Casimir bounds for spins 2 on a polyhedron of 10 triangles and 1 quadrilateral

All 8 sites have spin s = 2. H = Σ J Sᵢ·Sⱼ over 17 bonds:
J = 1 on the path 1–2–…–8, 1–4, 1–6, 2–4, 2–6, 3–6, 3–8, 4–7, 4–8, 5–7, 6–8
Bound E₀, the lowest of its 390,625 energies, by splitting H into solvable pieces.

Bounds are rounded outwards (lower ones down, upper ones up). Gaps, the slack and its shares come from the printed numbers.

If H is a sum of pieces, E₀ is at least the sum of their lowest eigenvalues. S(A) sums the spins on the sites A, so S(A)² = Σ s(s+1) + 2Σ Sᵢ·Sⱼ. Two such spins of sizes a and b, coupled to c (written a ⊗ b → c), have S(A)·S(B) = [c(c+1) − a(a+1) − b(b+1)]/2. Images are under the 4 symmetries generated by (4 6) and (1 5)(2 7)(3 8).

Minimizing each bond, E₀ ≥ −17×2×(2 + 1) = −102. That would need S₄·S(1,2,3,5,7,8) = −6×6 = −36, below its minimum −26.

A star is a site with some of its neighbours. A linear program shares the couplings among stars:
  0.5 S₄·S(1,2,3,5,7,8) ≥ −0.5×2×(12 + 1) = −13; likewise S₆·S(1,2,3,5,7,8)
  0.5 S₂·S(1,3,4,6) ≥ −0.5×2×(8 + 1) = −9; likewise S₇·S(4,5,6,8)
  0.5 S₃·S(2,4,6,8) ≥ −0.5×2×(8 + 1) = −9; likewise S₈·S(3,4,6,7)
  0.5 S₁·S(2,4,6) ≥ −0.5×2×(6 + 1) = −7; likewise S₅·S(4,6,7)
Pairs in several pieces get their full J: 2×0.5 = 1 on 1–2, 1–4, 2–3, 2–4, 3–4, 3–8 (and pairs equivalent by symmetry). So E₀ ≥ −2×13 − 2×9 − 2×9 − 2×7 = −76. No weights do better: ⟨Sᵢ·Sⱼ⟩ = −5 on 1–2, 5–7; −4.5 on 1–4, 1–6, 2–4, 2–6, 4–5, 4–7, 5–6, 6–7; −4 on 2–3, 3–4, 3–6, 4–8, 6–8, 7–8; −6 on 3–8 obeys all such inequalities at this energy. But it makes S(1,2,4)² = 18 + 2×(−5 − 2×4.5) = −10, below its minimum 0.

Adding triangles:
  0.5 S₁·S(4,6) ≥ −0.5×2×(4 + 1) = −5; likewise S₅·S(4,6)
  0.25 S(1,2,4)² ≥ 0; likewise S(1,2,6)², S(4,5,7)² and S(5,6,7)²
  0.25 S(2,3,4)² ≥ 0; likewise S(2,3,6)², S(4,7,8)² and S(6,7,8)²
  0.25 S(3,4,8)² ≥ 0; likewise S(3,6,8)²
Pairs in several pieces get their full J: 2×0.5 = 1 on 1–2, 1–4, 2–3, 2–4, 3–4, 3–8 (and pairs equivalent by symmetry). Subtract the squares' s(s+1) terms, 7.5×6 = 45. So E₀ ≥ −2×5 − 45 = −55. Bicliques such as S(4,6)·S(1,2,3,5,7,8) gain nothing.

S(A)², S(B)² and S(A)·S(B) commute, so mixed pieces are solvable too, bonded or not:
  S₄·S(1,2,3,5,7,8) + 0.144 S(1,2,3,5,7,8)² is least at 2 ⊗ 6 → 4: (−14) + 0.144×42 = −7.952 [2 images]
  −0.26 S(1,2)·S(5,7,8) + 0.104 S(1,2)² + 0.104 S(5,7,8)² is least at 4 ⊗ 5 → 9: −0.26×20 + 0.104×20 + 0.104×30 = 0 [2 images]
  −0.252 S₁·S(3,7,8) + 0.084 S(3,7,8)² is least at 2 ⊗ 3 → 5: −0.252×6 + 0.084×12 = −0.504 [2 images]
  −0.028 S(1,2)·S(7,8) + 0.004 S(1,2)² + 0.024 S(7,8)² is least at 4 ⊗ 2 → 6: −0.028×8 + 0.004×20 + 0.024×6 = 0 [2 images]
  −0.052 S(1,5)·S(3,8) + 0.004 S(1,5)² + 0.044 S(3,8)² is least at 4 ⊗ 2 → 6: −0.052×8 + 0.004×20 + 0.044×6 = −0.072
  −0.032 S₁·S(3,5) + 0.008 S(3,5)² is least at 2 ⊗ 4 → 6: −0.032×8 + 0.008×20 = −0.096 [2 images]
  −0.448 S₃·S(1,7) + 0.112 S(1,7)² is least at 2 ⊗ 4 → 6: −0.448×8 + 0.112×20 = −1.344 [2 images]
  −0.008 S₂·S₈ ≥ −0.008×2×2 = −0.032; likewise S₃·S₇
Pairs in several pieces get their full J: 2×0.288 + 2×0.208 + 0.008 = 1 on 1–2; 2×0.288 + 0.208 − 0.032 − 0.052 − 0.252 − 0.448 = 0 on 1–3; 2×0.288 + 0.008 − 2×0.032 − 2×0.26 = 0 on 1–5; 2×0.288 + 0.224 − 0.028 − 0.252 − 2×0.26 = 0 on 1–7; 2×0.288 + 0.016 − 0.028 − 0.052 − 0.252 − 0.26 = 0 on 1–8; 2×0.288 + 0.208 + 0.168 + 0.048 = 1 on 2–3; 2×0.288 − 2×0.028 − 2×0.26 = 0 on 2–7; 2×0.288 + 0.168 − 0.008 − 0.028 − 0.26 − 0.448 = 0 on 2–8; 2×0.288 + 2×0.168 + 0.088 = 1 on 3–8 (and pairs equivalent by symmetry). Subtract the squares' s(s+1) terms, 3.96×6 = 23.76. So E₀ ≥ −2×7.952 − 2×0.504 − 0.072 − 2×0.096 − 2×1.344 − 2×0.032 − 23.76 = −43.688.

Any state's mean energy bounds E₀ from above. A collinear state with 4, 6 down frustrates 1–2, 2–3, 3–8, 5–7, 7–8 and gives −12×4 + 5×4 = −28. In a coupled state Sᵢ acts as gᵢS(A) (projection theorem), with g = 1 at first. Joining A to B adds the energy K times the product S(A)·S(B), where K = Σ J gᵢgⱼ over the bonds between them:
  Align S(1,3,7) to 6: g = 1/3.
  Align S(2,5,8) to 6: g = 1/3.
  Align S(4,6) to 4: g = 1/2.
  S(1,3,7) with S(2,5,8), 6 ⊗ 6 → 7: product (56 − 42 − 42)/2 = −14, K = 5×1×(1/3)×(1/3) = 5/9, energy −70/9; g scales by 1/2 and 1/2.
  S(1,2,3,5,7,8) with S(4,6), 7 ⊗ 4 → 3: product (12 − 56 − 20)/2 = −32, K = 12×1×(1/6)×(1/2) = 1, energy −32.
So E₀ ≤ −70/9 − 32 = −358/9, with S = 3.

method | certified E₀ | relative gap to −42.119
17 bonds | ≥ −102.000 | 142%
+ 166 stars | ≥ −76.000 | 80%
+ 10 triangles | ≥ −55.000 | 31%
+ 69 bicliques | ≥ −55.000 | 31%
15 pieces as above | ≥ −43.688 | 3.7%
best mixed pieces found (0.1 s) | ≥ −43.650 | 3.6%
SDP, ⟨O†O⟩ ≥ 0 for O linear in the spins (13 moments, <0.1 s) | ≥ −53.863 | 28%
SDP, O quadratic (161 moments, <0.1 s) | ≥ −42.528 | 0.97%
collinear | ≤ −28.000 | 34%
coupled | ≤ −39.777 | 5.6%
matrix-product state (75 multiplets kept, S = 2, 1 s) | ≤ −42.119 | 0

Uncertified ⟨Sᵢ·Sⱼ⟩, averaged over images, in the matrix-product state (coupled state in brackets): −1.92 (−1.56) on 1–2, −3.80 (−2.67) on 1–4, −3.78 (−1.56) on 2–3, −1.13 (−2.67) on 2–4, −2.07 (−2.67) on 3–4, −2.72 (−1.56) on 3–8. The last split's slack, −42.119 + 43.688 = 1.569, divides among its pieces by how far their means in that state (from unrounded correlations) exceed their minima:
piece | mean | minimum | share with images
−0.26 S(1,2)·S(5,7,8) + 0.104 S(1,2)² + 0.104 S(5,7,8)² | 0.442 | 0 | 56%
−0.448 S₃·S(1,7) + 0.112 S(1,7)² | −1.22 | −1.344 | 16%
−0.252 S₁·S(3,7,8) + 0.084 S(3,7,8)² | −0.425 | −0.504 | 10%
−0.028 S(1,2)·S(7,8) + 0.004 S(1,2)² + 0.024 S(7,8)² | 0.062 | 0 | 8%
−0.052 S(1,5)·S(3,8) + 0.004 S(1,5)² + 0.044 S(3,8)² | 0.026 | −0.072 | 6%
−0.032 S₁·S(3,5) + 0.008 S(3,5)² | −0.070 | −0.096 | 3%
−0.008 S₂·S₈ | −0.0287 | −0.032 | <0.5%
S₄·S(1,2,3,5,7,8) + 0.144 S(1,2,3,5,7,8)² | −7.952 | −7.952 | 0%
Rounding makes the shares total 99%.